Moment hierarchy for the transverse-field Ising antiferromagnet on the pendant-spin kagome lattice, J = (1, 1), h = 1.5

Spins 1/2 with Pauli matrices X, Y, Z sit on the infinite kagome lattice with one extra site hanging from every site. Its 2D cell has six sites (A1 to A3, B1 to B3), and A2(0,1) is A2 shifted by (0,1) cells. Each cell's nine bonds form two symmetry classes:
class 1, J₁ = 1: A1–A2, A1–A2(0,1), A1–A3, A1–A3(−1,1), A2–A3, A2–A3(−1,0) (making a connected net)
class 2, J₂ = 1: A1–B1, A2–B3, A3–B2 (to the pendant sites, making dimers)
H = Σ J ZᵢZⱼ − h Σ Xᵢ counts each bond once, with h = 1.5. Bound the ground-state energy per site, e.

Bounds and proved ranges are rounded outwards (lower ends down, upper ends up). Gaps and percentages come from the printed numbers.

Let z₁, z₂ be the means of ⟨ZZ⟩ over each class and x(A), x(B) those of ⟨X⟩ over each letter's sites. Then e = z₁ + 0.5 z₂ − 0.75 x(A) − 0.75 x(B). Squares give a first bound. Products are symmetrized, so that anticommuting strings cancel, and a string outside H is bounded by ±1.
Call A1 site 0 and A2, A3, A2(0,1), A3(−1,1), B1 sites 1 to 5, with T₁ = Z₀Z₁+Z₀Z₂+Z₀Z₃+Z₀Z₄, T₂ = Z₀Z₅ and T₃ = X₀. For V = −1.4 − 0.3 T₁ + T₃,
  0 ≤ V² = 1.96 + 0.84 T₁ − 2.8 T₃ + 0.09 T₁² − 0.6 T₁T₃ + T₃².
On average T₁ = 4z₁, T₃ = x(A), T₁² ≤ 12 + 4z₁, T₁T₃ = 0 and T₃² = 1, so 3.72 z₁ − 2.8 x(A) ≥ −4.04.
Call B1 site 0 and A1 site 1, with T₁ = Z₀Z₁ and T₂ = X₀. For V = −1.2 − 0.7 T₁ + T₂,
  0 ≤ V² = 1.44 + 1.68 T₁ − 2.4 T₂ + 0.49 T₁² − 1.4 T₁T₂ + T₂².
On average T₁ = z₂, T₂ = x(B), T₁² = 1, T₁T₂ = 0 and T₂² = 1, so 1.68 z₂ − 2.4 x(B) ≥ −2.93.
Multiplying by 15/56 and 25/84 and adding gives e ≥ −1.95417 + R, with the remainder R = 0.00358 z₁ − 0.03572 x(B) (rounded away from zero). Since z₁ ≥ −1 and x(B) ≤ 1, R ≥ −0.0393. So e ≥ −1.9935.

Any state bounds e from above. These repeat a unit along the given cell vectors, perhaps with commuting or disjoint gates on top, so that interval arithmetic can evaluate them on the infinite lattice.
optimized unit | repeated by | e ≤
six unentangled spins | (1,0) (0,1) | −1.5805
six spins with 9 commuting gates exp(−iθSᶻSᶻ), one a bond, in local axes | (1,0) (0,1) | −1.6835
one 14-site and one 10-site cluster | (2,−4) (1,0) | −1.6641
two 12-site clusters joined by four 4-site gates | (2,0) (0,2) | −1.7028

The matrix ⟨P†Q⟩ over any list of operators is positive semidefinite in every state. A ground state averaged over symmetries keeps its energy, so entries can be equated under translations and 12 point operations, and many vanish or coincide by spin symmetries and time reversal. Optimizing over the remaining entries, or moments, is a semidefinite program, whose dual certificate is verified in interval arithmetic. Lists are centred on A1 and B1, with 1 included, and reach is the sum of an operator's sites' distances from the centre, in bonds. For example, with A1, A2, B1, A3 as sites 0 to 3, the matrix's real part includes
P \ Q | Z₀ | Z₁ | Z₂ | Z₃ | iY₀
Z₀ | 1 | z₁ | z₂ | z₁ | x(A)
Z₁ | z₁ | 1 | ⟨Z₁Z₂⟩ | z₁ | 0
Z₂ | z₂ | ⟨Z₁Z₂⟩ | 1 | ⟨Z₁Z₂⟩ | 0
Z₃ | z₁ | z₁ | ⟨Z₁Z₂⟩ | 1 | 0
iY₀ | x(A) | 0 | 0 | 0 | 1

rung | operators added (how many at each centre) | moments | e ≥ | relative gap to −1.7028 | uncertified z₁, z₂, x(A), x(B) | seconds
1 | X, Y, Z to reach 1 (18+6); H's own bond strings to reach 1 (5+1) | 22 | −1.7647 | 3.6% | −0.31, −0.43, 0.75, 0.90 | <0.1
2 | X, Y, Z to reach 2 (54+18); H's own bond strings to reach 5 (47+19) | 201 | −1.7467 | 2.6% | −0.30, −0.42, 0.75, 0.91 | 0.1
3 | other Pauli strings on bonds to reach 2 (56+8) | 421 | −1.7228 | 1.2% | −0.24, −0.37, 0.80, 0.92 | 0.2
4 | products of spins two steps apart to reach 2 (180+36) | 1383 | −1.7192 | 0.96% | −0.23, −0.36, 0.81, 0.93 | 2
5 | X, Y, Z to reach 4 (216+120); H's own bond strings to reach 6 (57+23); other Pauli strings on bonds to reach 4 (184+56) | 4147 | −1.7165 | 0.80% | −0.23, −0.36, 0.81, 0.93 | 24
Three-spin products live on connected triples.

Starting from rung 4's −1.7192, each group of operators is either dropped or extended by one shell, and the extensions' gains were used to choose rung 5:
operators | e ≥ if dropped | next reach (how many) | moments | e ≥ if extended
X, Y, Z | −1.7200 | 3 (120+54) | 1992 | −1.7177
H's own bond strings | −1.7229 | 6 (57+23) | 1484 | −1.7192
other Pauli strings on bonds | −1.7252 | 3 (152+40) | 2176 | −1.7182
products of spins two steps apart | −1.7228 | 3 (288+36) | 2367 | −1.7189
three-spin products | absent | 2 (270+0) | 2019 | −1.7184
Dropping other Pauli strings on bonds costs most, 0.006 or 37% of that rung's gap. Of the extensions that were run, that of X, Y, Z gains most, 0.0015 or 9.1% of that rung's gap.

Rung 5 raises the −1.9935 worked out above to −1.7165, with a separate certificate that isn't printed. So −1.7165 ≤ e ≤ −1.7028, which is 0.1223 to 0.1360 below the unentangled state's −1.5805. Minimizing and maximizing a mean under rung 4 and e ≤ −1.7028 bounds it too.
symmetry-averaged mean | rung 5, uncertified | best trial state | proved range
z₁ | −0.231 | −0.201 | −0.289 to −0.164
z₂ | −0.358 | −0.337 | −0.502 to −0.213
x(A) | 0.812 | 0.839 | not run
x(B) | 0.930 | 0.939 | 0.853 to 0.977
ZZ on A1–B2 (2 steps) | 0.110 | not run | 0.035 to 0.188
ZZ on A1–A2(1,0) (2 steps) | 0.079 | not run | −0.148 to 0.346
ZZ on A1–A1(1,0) (3 steps) | −0.052 | not run | −0.484 to 0.410
ZZ on A1–B2(−1,0) (3 steps) | −0.041 | not run | not run
ZZ on A1–B1(1,0) (4 steps) | 0.026 | not run | not run

At other values of h, rung 4 and a state with commuting gates, its repeating unit and angles chosen afresh for each row, give these bounds, beside the rung's uncertified means:
h | e ≥ | e ≤ | relative gap | z₁ | z₂ | x(A) | x(B) | ZZ on A1–B2
0 | −0.8334 | −0.8333 | 0.012% | −0.33 | −1.00 | 0.00 | 0.00 | 0.33
0.5 | −0.9813 | −0.9606 | 2.2% | −0.32 | −0.79 | 0.46 | 0.59 | 0.29
1 | −1.3089 | −1.2612 | 3.8% | −0.29 | −0.53 | 0.68 | 0.84 | 0.19
2 | −2.1685 | −2.1491 | 0.90% | −0.19 | −0.27 | 0.88 | 0.96 | 0.07
2.5 | −2.6368 | −2.6253 | 0.44% | −0.16 | −0.21 | 0.92 | 0.98 | 0.05
3.5 | −3.5997 | −3.5946 | 0.14% | −0.12 | −0.15 | 0.96 | 0.99 | 0.03